Lowest level of a polyomino of 17 squares with repulsive, free and hard walls

· A · · · ·
B C D E · ·
F G H I · ·
J K L M · ·
N · · O P Q

In the union of these 17 unit squares, a particle has the energy ∫|∇ψ|² + ∮αψ², so that ∂ψ/∂n + αψ = 0 on the boundary. Here α = ∞ (hard, ψ = 0) along the right of N, the bottom of OPQ and the right of EIM; α = 0 (free, or Neumann) along the bottom of KL, the top of DE and the top of PQ; and α = 3 on every other wall. Bound the lowest eigenvalue λ, in the continuum. Where is the coarse lower bound's slack?

Bounds are rounded outwards (lower ones down, upper ones up). Gaps come from the printed bounds.

Along a straight run of squares, the energy per unit probability is at least the lowest level of an interval with the same length and end coefficients.

direction | runs | length | α at the ends | level ≥
along x | A | 1 | 3, 3 | 3.906
along x | BCDE, FGHI, JKLM | 4 | 3, ∞ | 0.527
along x | N | 1 | 3, ∞ | 6.030
along x | OPQ | 3 | 3, 3 | 0.741
along y | ACGK | 4 | 0, 3 | 0.131
along y | BFJN | 4 | 3, 3 | 0.455
along y | DHL | 3 | 0, 0 | 0
along y | EIMO | 4 | 0, ∞ | 0.154
along y | P, Q | 1 | 0, ∞ | 2.467

No square's two runs are cheaper than D's, so slicing gives λ ≥ 0.527.

From above, try a piecewise bilinear ψ with these corner values:

 ·  1  0  ·  ·  ·  ·
 1  5  9 14  0  ·  ·
 4 14 19 14  0  ·  ·
 3 14 19 14  0  ·  ·
 1  0 18  6  0  0  0
 0  0  ·  0  0  0  0

Summed over A to Q, ∫|∇ψ|² = (292 + 546 + 664 + 250 + 1176 + 664 + 150 + 150 + 1176 + 678 + 1300 + 604 + 760 + 4 + 144 + 0 + 0)/6 = 4279/3 and ∫ψ² = (646 + 1560 + 5302 + 7156 + 2352 + 3088 + 9876 + 9876 + 2352 + 1032 + 6460 + 7600 + 1264 + 4 + 144 + 0 + 0)/36 = 14678/9. The integral of ψ² is 84 where α = 3. So λ ≤ 15105/14678 ≤ 1.030.

Hersch's method gives each shared edge its own number p, and adds p∫ψ² over that edge to the energy on one side and −p∫ψ² on the other, which changes nothing in total. Each square then separates into intervals with these Robin coefficients at their ends (α at walls), and λ is at least the lowest square's level. The table gives each interval's two coefficients and its ground state, with rounded constants and coordinates measured within the square, and adds up the exact levels, each rounded down.

square | x ends: ground state | y ends: ground state | level ≥
A | (3, 3): sin(1.98x + 0.58) | (−1.8, 3): sinh(1.77(1−y) + 0.68) | 3.906 − 3.146 = 0.760
B | (3, −0.69): sin(0.368x + 0.12) | (−0.45, 3): sin(0.797(1−y) + 0.26) | 0.135 + 0.635 = 0.770
C | (0.69, −0.34): sin(0.321x + 0.44) | (−0.29, 1.8): sin(0.805(1−y) + 0.42) | 0.103 + 0.647 = 0.750
D | (0.34, 0.71): cos(0.969x − 0.34) | (−0.17, 0): cosh(0.424(1−y)) | 0.939 − 0.181 = 0.758
E | (−0.71, ∞): sin(0.906(1−x)) | (−0.06, 0): cosh(0.247(1−y)) | 0.821 − 0.062 = 0.759
F | (3, −0.59): sin(0.593x + 0.20) | (0.01, 0.45): cos(0.633y − 0.016) | 0.351 + 0.401 = 0.752
G | (0.59, 0): cos(0.700(1−x)) | (0, 0.29): cos(0.514y) | 0.490 + 0.264 = 0.754
H | (0, 0.75): cos(0.771x) | (0, 0.17): cos(0.401y) | 0.594 + 0.160 = 0.754
I | (−0.75, ∞): sin(0.845(1−x)) | (−0.02, 0.06): cos(0.196y + 0.10) | 0.713 + 0.038 = 0.751
J | (3, −0.95): sinh(0.694x + 0.24) | (2.3, −0.01): sin(1.11y + 0.45) | −0.482 + 1.235 = 0.753
K | (0.95, 0.03): cos(0.866x − 0.83) | (0, 0): 1 | 0.750
L | (−0.03, 1.1): cos(0.868x + 0.035) | (0, 0): 1 | 0.753
M | (−1.1, ∞): sinh(0.553(1−x)) | (1.63, 0.02): sin(1.03y + 0.56) | −0.307 + 1.056 = 0.749
N | (3, ∞): sin(2.46(1−x)) | (3, −2.3): sinh(2.29y + 1.0) | 6.030 − 5.262 = 0.768
O | (3, 1.31): sin(1.71x + 0.52) | (∞, −1.63): sinh(1.46y) | 2.916 − 2.146 = 0.770
P | (−1.31, 1.38): sinh(1.30(1−x) + 1.8) | (∞, 0): sin(πy/2) | −1.702 + 2.467 = 0.765
Q | (−1.38, 3): sinh(1.30(1−x) + 0.46) | (∞, 0): sin(πy/2) | −1.695 + 2.467 = 0.772

Hence λ ≥ 0.749, set by M. Subdividing tightens this. Each row below uses the optimal p on its grid for the lower bound, and Rayleigh–Ritz with piecewise biquadratic functions for the upper one. Graded parts grow as 1:3:5:… from both ends.

parts per side | numbers p | functions | lower | upper | gap/upper | time
1 | 22 | 76 | 0.754 | 0.875 | 14% | 9 ms
2 equal | 112 | 290 | 0.779 | 0.854 | 8.8% | 20 ms
4 graded | 496 | 1126 | 0.807 | 0.838 | 3.7% | 60 ms
8 graded | 2080 | 4430 | 0.820 | 0.833 | 1.6% | 0.2 s
16 graded | 8512 | 17566 | 0.8257 | 0.8307 | 0.60% | 1.1 s

With undivided squares, the best p makes all 17 levels equal, and their Lagrange multipliers act as probabilities. On the best trial state the 17 inequalities have a total slack of 0.8307 − 0.754 ≈ 0.077. The shares, uncertified, are:

square | multiplier | trial probability | slack
H | 14.4% | 15.7% | 0.6%
G | 14.9% | 15.5% | 0.9%
L | 15.3% | 14.7% | 7.6%
K | 16.3% | 14.1% | 34.1%
D | 11.3% | 11.9% | 9.2%
C | 7.5% | 8.2% | 4.6%
F | 4.8% | 4.7% | 1.0%
I | 3.3% | 3.5% | 0.3%
E | 3.0% | 3.3% | 0.1%
J | 3.6% | 2.8% | 12.8%
M | 2.5% | 2.4% | 2.6%
B | 1.9% | 2.1% | 0.5%
A | 0.6% | 0.8% | 6.3%
O | 0.3% | 0.2% | 11.3%
N | 0.2% | 0.1% | 7.9%
the other two together | 0.1% | <0.1% | 0.2%